Rydberg blockade on a 15-site patch of the Lieb lattice, at detuning Δ = 0

15 atoms sit on a square grid of spacing 1 (dots are empty):
  .  1  .  2  .
  3  4  5  6  7
  .  8  .  9  .
 10 11  . 12 13
  . 14  . 15  .
A radius of 1.6 blockades 26 pairs. No such pair may be doubly excited. In units of half the Rabi frequency, H = −Σ σˣᵢ − Δk on the allowed configurations, where k counts excited atoms and Δ = 0. Bound the lowest energy E₀.

Bounds, including those on Hψ/ψ, ⟨k⟩ and the cliques' levels, are rounded outwards (lower ones down, upper ones up). Widths come from the printed bounds.

Keeping the blockade only inside the cliques {1,3}, {2,6,7}, {4,5,8}, {9,12,13}, {10,11,14}, {15} enlarges the space, which can only lower the energy. Each clique is then a superatom whose drive grows as √size, with lowest level −√3 > −1.733, −√2 > −1.415 and −√1 = −1, so E₀ ≥ −4×1.733 − 1.415 − 1 = −9.347.

Off-diagonal elements are ≤ 0, so E₀ ≥ min Hψ/ψ for any ψ > 0 (Barta). The N(k) configurations with k excitations leave at most F(k) atoms free to be excited. Take ψ = 0.63ᵏ. Then Hψ/ψ (last column) is lowest for an excited set that leaves the most free:
k | N | such a set | its free atoms | F | −k/0.63 − 0.63F ≥
0 | 1 | {} | {1…15} | 15 | −9.45
1 | 15 | {14} | {1…9,12,13,15} | 12 | −9.15
2 | 79 | {14,15} | {1…9} | 9 | −8.85
3 | 178 | {1,8,14} | {2,6,7,9,12,13,15} | 7 | −9.18
4 | 159 | {1,2,8,14} | {9,12,13,15} | 4 | −8.87
5 | 31 | {1,2,8,9,14} | {15} | 1 | −8.57
6 | 1 | {1,2,8,9,14,15} | {} | 0 | −9.53
So this ψ gives E₀ ≥ −9.53. From above, ψ = 0.55ᵏ weights the rows by N×0.3025ᵏ ≈ 1, 4.54, 7.23, 4.93, 1.33, 0.0785, 0.000766. The unrounded weights give ⟨k⟩ ≥ 2.067, so E₀ ≤ −(2/0.55)⟨k⟩ ≤ −7.51.

Now let ψ be any function of k. Barta gives E₀ ≥ −8.99 if every ratio r(k) = ψ(k+1)/ψ(k) has F(k)r(k) ≤ 8.99 − k/r(k−1). Rounding each down:
  r(0) = 8.99/15 → 0.599
  r(1) = (8.99 − 1/0.599)/12 → 0.61
  r(2) = (8.99 − 2/0.61)/9 → 0.634
  r(3) = (8.99 − 3/0.634)/7 → 0.608
  r(4) = (8.99 − 4/0.608)/4 → 0.602
  r(5) = (8.99 − 5/0.602)/1 → 0.684
and finally 8.99 − 6/0.684 ≈ 0.22 ≥ 0. This is a tridiagonal eigenproblem with squared off-diagonals (k+1)F(k) = 15, 24, 27, 28, 20, 6. Rayleigh's upper bound replaces F(k) by its mean (k+1)N(k+1)/N(k), giving 15, 2²×79/15 ≈ 21.1, 3²×178/79 ≈ 20.3, 4²×159/178 ≈ 14.3, 5²×31/159 ≈ 4.87, 6²×1/31 ≈ 1.16.

Or each excited atom brings its own factor:
atoms | neighbours | factor | true occupation ≈
14, 15 | 14: {10,11} | 0.68 | 0.23
1, 2 | 1: {3,4,5} | 0.68 | 0.19
3, 7 | 3: {1,4,8} | 0.61 | 0.16
10, 11, 12, 13 | 10: {8,11,14} | 0.52 | 0.12
4, 6 | 4: {1,3,5,8} | 0.41 | 0.09
8, 9 | 8: {3,4,5,10,11} | 0.68 | 0.11
5 | 5: {1,2,4,6,8,9} | 0.61 | 0.07
Of the 464 configurations, none is worse than the first of these three:
  {1,2,8,9,14,15} excited, none free: −6/0.68 ≥ −8.824
  none excited, all free: −6×0.68 − 3×0.61 − 2×0.41 − 4×0.52 ≥ −8.810
  {1,6,8,12,14} excited, none free: −3/0.68 − 1/0.41 − 1/0.52 ≥ −8.774
So E₀ ≥ −8.824, against −9.53 with one factor.

Barta's and Rayleigh's bounds, each optimized separately, with parameters counted after symmetry and widths relative to the 7.6206 that driving provably gains:
  ψ(k), from the two tridiagonal eigenvalues (6 parameters): [−8.9861, −7.5283], 19%
  a factor per excited atom (7 parameters): [−8.7976, −7.5820], 16%
  × a function of k (12 parameters): [−8.4730, −7.5874], 12%
  × a factor per free atom (17 parameters): [−7.7188, −7.6187], 1.3%
  × pair factors at distance 2 in the blockade graph (26 parameters): [−7.7076, −7.6189], 1.2%
  eigenvector (all 464 configurations): [−7.6207, −7.6206]

Elsewhere ψ(k) gives [−3.24, −3.06] at Δ = −4, [−16.09, −13.27] at Δ = 2 and [−120.31, −120.05] at Δ = 20. For large Δ the ends approach −6Δ − 6/Δ and −6Δ − 1.16/Δ.